Where the heavier nuclei go in He₂H₂⁵⁺ as a piece of the face-centred cubic lattice

Sites 1–4 are fixed at (0,1,0), (1,0,0), (1,2,0) and (2,2,1), in units of 1.8/√2. Arrangement I has He on 1 and 2; II has He on 1 and 3; III has He on 1 and 4; IV has He on 2 and 3; V has He on 2 and 4; VI has He on 3 and 4. The other sites hold protons. An electron in ℝ³ has H = −½Δ − Σ Zᵢ/rᵢ in atomic units, Zᵢ being the 4 charges and rᵢ its distances to them. How do I, II, III, IV, V and VI rank by the ground energy E, and by E + U with the nuclear repulsion U?

Bounds are rounded outwards (lower ones down, upper ones up). Differences and the percentage come from the printed bounds.

First, each one's point group, its repulsion, and the upper bound from an atomic orbital exp(−Zᵢrᵢ) on the best site:
I (C₁): U = 7/1.8 + 2/√6.48 + 4/√9.72 is in [5.95756, 5.95757]. Site 1 feels the potential 3/1.8 + 1/3.12 ≈ 1.99, and gives E ≤ −3.98.
II (C₁): U = 8/1.8 + 2/√6.48 + 3/√9.72 is in [6.19236, 6.19237]. Site 3 feels the potential 3/1.8 + 1/2.55 ≈ 2.06, and gives E ≤ −4.05.
III (C₁): U = 6/1.8 + 1/√6.48 + 6/√9.72 is in [5.65067, 5.65068]. Site 1 feels the potential 2/1.8 + 2/3.12 ≈ 1.75, and gives E ≤ −3.74.
IV (C₁): U = 6/1.8 + 4/√6.48 + 3/√9.72 is in [5.86693, 5.86694]. Site 3 feels the potential 2/1.8 + 2/2.55 ≈ 1.90, and gives E ≤ −3.89.
V (C₁): U = 5/1.8 + 2/√6.48 + 6/√9.72 is in [5.48795, 5.48796]. Site 2 feels the potential 1/1.8 + 1/2.55 + 2/3.12 ≈ 1.59, and gives E ≤ −3.58.
VI (C₁): U = 7/1.8 + 2/√6.48 + 4/√9.72 is in [5.95756, 5.95757]. Site 3 is as in II.

By Lieb's monotonicity theorem, E can't fall if none of the 6 distances shrinks. No matching of equal nuclei does that for any two of I, II, III, IV, V and VI.

Write E = −k²/2. Relative to −½Δ + k²/2, each k/rᵢ has the eigenvalue 1/n on the nth shell of Sturmians (hydrogen orbitals with exponent k) about its site. Raising these to 1/(N+1) past shell N can only strengthen the attraction, and dropping them only weaken it, so finite matrices enclose E (Birman–Schwinger). The table has these enclosures, and how many of the 15 pairs they order.
N | I | II | III | IV | V | VI | by E | by E+U | time
2 | [−5.65, −2.87] | [−5.65, −2.91] | [−5.58, −2.54] | [−5.58, −2.65] | [−5.57, −2.44] | [−5.65, −2.84] | 0 | 0 | 0.1 s
4 | [−4.46, −3.77] | [−4.51, −3.91] | [−4.21, −3.39] | [−4.27, −3.60] | [−4.11, −3.25] | [−4.45, −3.78] | 0 | 0 | 0.2 s
6 | [−4.27, −4.04] | [−4.35, −4.16] | [−3.95, −3.67] | [−4.08, −3.85] | [−3.82, −3.52] | [−4.28, −4.07] | 8 | 0 | 0.6 s
9 | [−4.210, −4.134] | [−4.299, −4.232] | [−3.869, −3.771] | [−4.013, −3.937] | [−3.73, −3.61] | [−4.216, −4.144] | 14 | 6 | 6.4 s

N = 9 leaves open I/VI in E, and I/III, I/V, I/VI, II/IV, III/IV, III/V, III/VI, IV/V, V/VI in E + U. The ground state is invariant under its point group, and the same shells give a floor ρ under the second invariant level. So an invariant Gaussian trial function with variance σ² has Temple's E ≥ ⟨H⟩ − σ²/(ρ − ⟨H⟩).
I: 452 functions (8.4 s) give E ≤ ⟨H⟩ ≤ −4.180148 and σ² ≤ 0.000251; with ρ = −3.65, E(I) ≥ −4.180148 − 0.000251/0.530148 ≥ −4.18063.
II: 452 functions (8.2 s) give E ≤ ⟨H⟩ ≤ −4.272674 and σ² ≤ 0.000255; with ρ = −3.77, E(II) ≥ −4.272674 − 0.000255/0.502674 ≥ −4.27319.
III: 452 functions (7.7 s) give E ≤ ⟨H⟩ ≤ −3.829681 and σ² ≤ 0.000143; with ρ = −3.62, E(III) ≥ −3.829681 − 0.000143/0.209681 ≥ −3.83037.
IV: 452 functions (7.4 s) give E ≤ ⟨H⟩ ≤ −3.982449 and σ² ≤ 0.000235; with ρ = −3.71, E(IV) ≥ −3.982449 − 0.000235/0.272449 ≥ −3.98332.
V: 452 functions (7.5 s) give E ≤ ⟨H⟩ ≤ −3.68006 and σ² ≤ 0.000186; with ρ = −3.6, E(V) ≥ −3.68006 − 0.000186/0.08006 ≥ −3.6824.
VI: 452 functions (7.4 s) give E ≤ ⟨H⟩ ≤ −4.187911 and σ² ≤ 0.000256; with ρ = −3.63, E(VI) ≥ −4.187911 − 0.000256/0.557911 ≥ −4.18837.

With the best bounds above, the differences in E are VI − II in [0.08430, 0.08528], I − VI in [0.00728, 0.00823], IV − I in [0.1968, 0.1982], III − IV in [0.1520, 0.1537] and V − III in [0.1472, 0.1504]. So II < VI < I < IV < III < V. The widest enclosure is 0.40% of the least difference between II and V, 0.590274. The differences in E + U are I − VI in [0.00727, 0.00824], V − I in [0.0281, 0.0310], III − V in [0.0124, 0.0155], IV − III in [0.0626, 0.0642] and II − IV in [0.0346, 0.0361]. So VI < I < V < III < IV < II. I beats III, I beats IV, I beats V, VI beats III, VI beats IV and VI beats V in spite of more repulsion.